A lower bound from overlapping impurity models for 1-phenylnaphthalene in the Hubbard model

The molecule is C₁₆H₁₂, with the SMILES c1ccc(-c2cccc3ccccc23)cc1. Its 16 carbons, numbered in that order, have one π orbital each, and the 18 bonds are 1–2–…–14, 15–16, 1–16, 4–15, 5–14 and 9–14. The Hamiltonian is H = −t Σ hᵢⱼ + U Σ nᵢ↑nᵢ↓, where hᵢⱼ = Σσ (c†ᵢσ cⱼσ + h.c.) hops along a bond. Here t = 1 and U = 3, so energies are in units of t.

We bound E₀, the lowest energy of this finite lattice model with 16 π electrons, by writing H as small impurity models plus free electrons.

Bounds are rounded outwards (lower ones down, upper ones up, after a tiny safety margin that can shift even round values). Gaps and their percentages come from the printed numbers.

The Hückel levels are ±2.413, ±2.055, ±1.637, ±1.414, ±1 (three times) and ±0.522, so 16 free electrons close a shell below a gap of 1.044. The best determinant found, which breaks spin symmetry with |n↑ − n↓| up to 0.60, gives −10.589 and a matrix-product state of bond dimension 320 gives E₀ ≤ −12.458. The difference, 1.869, serves as the correlation energy.

Let P be the spin-summed density matrix of free electrons at a temperature τ. For τ = 0.7, the best of seven tried for single atoms, the chemical potential is 0.00 and the occupations, each rounded from its full value, are 1.94, 1.90, 1.82, 1.77, 1.61 (×3), 1.36, 0.64, 0.39 (×3), 0.23, 0.18, 0.10 and 0.06. In P, atom i is tied to just one other orbital, its bath fᵢ ∝ Σ Pᵢⱼcⱼ over j ≠ i. Since 3n↑n↓ = 1.5(n − 1)² + 1.5(n − 1), we take from H, for each atom, the two-orbital piece 1.5(nᵢ − 1)² − vΣσ(c†ᵢσfᵢσ + h.c.), with fᵢ normalized. What remains has no interaction, and the lowest energies of all the parts add up to a lower bound, although the fᵢ overlap. A piece's lowest energy is 0.75 − √(0.5625 + 4v²). Below, fᵢ is row i of 100P, rounded and without its smallest entries, for the first of the equivalent atoms; v is tuned; and the slack is the piece's mean in the symmetry-averaged trial state less its bound.

atoms | fᵢ ∝ | v | energy ≥ | slack
1 | 50c₂ + 50c₁₆ − 10c₄ | 0.52 | −0.5323 | 0.084
2, 16 | 51c₃ + 50c₁ − 11c₁₅ − 4c₅ | 0.65 | −0.7509 | 0.068
3, 15 | 51c₂ + 46c₄ − 11c₁₆ − 5c₆ − 4c₁₄ | 0.5 | −0.5001 | 0.084
4 | 46c₃ + 46c₁₅ + 41c₅ − 10c₁ − 4c₇ − 4c₁₃ − 3c₉ | 0.7 | −0.8383 | 0.104
5 | 47c₆ + 42c₁₄ + 41c₄ − 9c₈ − 4c₂ − 4c₁₂ − 4c₁₆ − 3c₁₀ | 0.59 | −0.6482 | 0.124
6 | 50c₇ + 47c₅ − 9c₉ − 5c₃ − 5c₁₅ − 4c₁₃ | 0.53 | −0.5485 | 0.094
7 | 50c₆ + 50c₈ − 9c₁₄ − 5c₁₀ − 4c₄ | 0.64 | −0.7336 | 0.078
8 | 50c₇ + 46c₉ − 9c₅ − 5c₁₁ − 3c₁₃ | 0.47 | −0.4526 | 0.103
9 | 46c₈ + 46c₁₀ + 43c₁₄ − 10c₁₂ − 9c₆ − 3c₄ | 0.73 | −0.8914 | 0.094
10 | 51c₁₁ + 46c₉ − 10c₁₃ − 5c₇ − 3c₅ | 0.49 | −0.4841 | 0.091
11 | 51c₁₀ + 50c₁₂ − 10c₁₄ − 5c₈ | 0.59 | −0.6482 | 0.077
12 | 51c₁₃ + 50c₁₁ − 10c₉ − 4c₅ | 0.52 | −0.5323 | 0.083
13 | 51c₁₂ + 46c₁₄ − 10c₁₀ − 4c₄ − 4c₆ − 3c₈ | 0.56 | −0.5980 | 0.087
14 | 46c₁₃ + 43c₉ + 42c₅ − 10c₁₁ − 9c₇ − 4c₃ − 4c₁₅ | 0.64 | −0.7336 | 0.099

The 16 pieces add up to at least −10.1431. H's one-body matrix less theirs has eigenvalues e = ±0.9138, ±0.5923, ±0.3125, ±0.1963, ±0.0374, ±0.0015, ±0.0006 and ±0.0001, and the remainder is Σ e(n − 1) over those orbitals. With 16 electrons Σ e(n − 1) is at least −4.110, so E₀ ≥ −4.11 − 10.1431 = −14.2531. The 16 pieces' slacks add up to 1.422, which is 79% of the 1.7951 between this and the upper bound. The pieces take so much hopping that the gap at the Fermi level shrinks from 1.044 to almost nothing in the remainder.

With P unrounded, τ sets how far the baths reach. A piece can also be a bond with its baths (orthogonalized to it and each other), any one-body terms and tuned shares of U. Each bound is found and verified in about 0.2 s for atoms and 1.0 s for bonds, and gaps are shares of the correlation energy.

τ | neighbours' share of Σ Pᵢⱼ², i ≠ j | E₀ ≥ from 16 atoms | gap | E₀ ≥ from 18 bonds | gap
0.1 | 86% | −15.359 | 155% | −13.728 | 68%
0.2 | 88% | −15.112 | 142% | −13.627 | 63%
0.3 | 90% | −14.784 | 124% | −13.474 | 54%
0.5 | 95% | −14.370 | 102% | −13.239 | 42%
0.7 | 97% | −14.259 | 96% | −13.111 | 35%
1 | 99% | −14.309 | 99% | −13.069 | 33%
2 | 99.9% | −14.563 | 113% | −13.350 | 48%

Without baths, the bounds and gaps are −22.085 (515%) for atoms, −19.152 (358%) for bonds, −15.489 (162%) for triples and −13.777 (71%) for connected sets of four. At best, −13.069 ≤ E₀ ≤ −12.458. At other U, the best of those temperatures give:

U | best determinant | E₀ ≤ | τ | E₀ ≥ from atoms | gap | τ | E₀ ≥ from bonds | gap
0.5 | −20.084 | −20.148 | 0.2 | −20.273 | 195% | 0.1 | −20.183 | 55%
1 | −18.084 | −18.342 | 0.3 | −18.752 | 159% | 0.1 | −18.478 | 53%
2 | −14.084 | −15.126 | 0.5 | −16.257 | 109% | 0.7 | −15.528 | 39%
4 | −8.345 | −10.340 | 1 | −12.590 | 113% | 1 | −11.076 | 37%
8 | −4.409 | −5.793 | 2 | −8.136 | 169% | 2 | −6.491 | 50%